Rydberg blockade on a 16-site patch of the triangular lattice, at detuning Δ = −1

16 atoms sit on a triangular grid of spacing 1 (dots are empty):
 .   1   2   3   .   .
   .   4   5   6   .
 7   8   9  10  11  12
   .  13  14  15  16
A radius of 1.3 blockades 31 pairs. No such pair may be doubly excited. In units of half the Rabi frequency, H = −Σ σˣᵢ − Δk on the allowed configurations, where k counts excited atoms and Δ = −1. Bound the lowest energy E₀.

Bounds, including those on Hψ/ψ, ⟨k⟩ and the cliques' levels, are rounded outwards (lower ones down, upper ones up). Widths come from the printed bounds.

Keeping the blockade only inside the cliques {1,2,4}, {3,5,6}, {7}, {8,9,13}, {10,14,15}, {11,12,16} enlarges the space, which can only lower the energy. Each clique is then a superatom whose drive grows as √size, with lowest level −(−1 + √(1 + 4×3))/2 > −1.303 and −(−1 + √(1 + 4×1))/2 > −0.619, so E₀ ≥ −5×1.303 − 0.619 = −7.134.

Off-diagonal elements are ≤ 0, so E₀ ≥ min Hψ/ψ for any ψ > 0 (Barta). The N(k) configurations with k excitations leave at most F(k) atoms free to be excited. Take ψ = 0.45ᵏ. Then Hψ/ψ (last column) is lowest for an excited set that leaves the most free:
k | N | such a set | its free atoms | F | −k/0.45 + k − 0.45F ≥
0 | 1 | {} | {1…16} | 16 | −7.2
1 | 16 | {7} | {1…6,9…16} | 14 | −7.53
2 | 89 | {1,7} | {3,5,6,9…16} | 11 | −7.4
3 | 216 | {1,3,7} | {9…16} | 8 | −7.27
4 | 235 | {7,12,13,15} | {1…6} | 6 | −7.59
5 | 105 | {1,7,12,13,15} | {3,5,6} | 3 | −7.47
6 | 13 | {1,3,7,9,12,15} | {} | 0 | −7.34
So this ψ gives E₀ ≥ −7.59. From above, ψ = 0.4ᵏ weights the rows by N×0.16ᵏ ≈ 1, 2.56, 2.28, 0.885, 0.154, 0.0110, 0.000218. The unrounded weights give ⟨k⟩ ≥ 1.516, so E₀ ≤ −(−1 + 2/0.4)⟨k⟩ ≤ −6.06.

Now let ψ be any function of k. Barta gives E₀ ≥ −7.41 if every ratio r(k) = ψ(k+1)/ψ(k) has F(k)r(k) ≤ 7.41 + k − k/r(k−1). Rounding each down:
  r(0) = 7.41/16 → 0.463
  r(1) = (7.41 + 1 − 1/0.463)/14 → 0.446
  r(2) = (7.41 + 2 − 2/0.446)/11 → 0.447
  r(3) = (7.41 + 3 − 3/0.447)/8 → 0.462
  r(4) = (7.41 + 4 − 4/0.462)/6 → 0.458
  r(5) = (7.41 + 5 − 5/0.458)/3 → 0.497
and finally 7.41 + 6 − 6/0.497 ≈ 1.3 ≥ 0. This is a tridiagonal eigenproblem with squared off-diagonals (k+1)F(k) = 16, 28, 33, 32, 30, 18. Rayleigh's upper bound replaces F(k) by its mean (k+1)N(k+1)/N(k), giving 16, 2²×89/16 ≈ 22.3, 3²×216/89 ≈ 21.8, 4²×235/216 ≈ 17.4, 5²×105/235 ≈ 11.2, 6²×13/105 ≈ 4.46.

Barta's and Rayleigh's bounds, each optimized separately, with parameters counted after symmetry and widths relative to the 6.1742 that driving provably gains:
  ψ(k), from the two tridiagonal eigenvalues (6 parameters): [−7.4008, −6.0720], 22%
  a factor per excited atom (16 parameters, 0.1 s): [−7.0619, −6.1643], 15%
  × a function of k (21 parameters, 0.2 s): [−6.5842, −6.1665], 6.8%
  × a factor per free atom (34 parameters, 0.4 s): [−6.2274, −6.1739], 0.87%
  × pair factors at distance 2 in the blockade graph (67 parameters, 1 s): [−6.2015, −6.1740], 0.45%
  eigenvector (all 675 configurations): [−6.1743, −6.1742]

Eigenvectors also give E₀ ≥ −5.7873 at Δ = −1.25 and −6.6029 at −0.75. By concavity in Δ, the ground state's ⟨k⟩ lies between 4(6.1742 − 5.7873) = 1.5476 and 4(6.6029 − 6.1742) = 1.7148.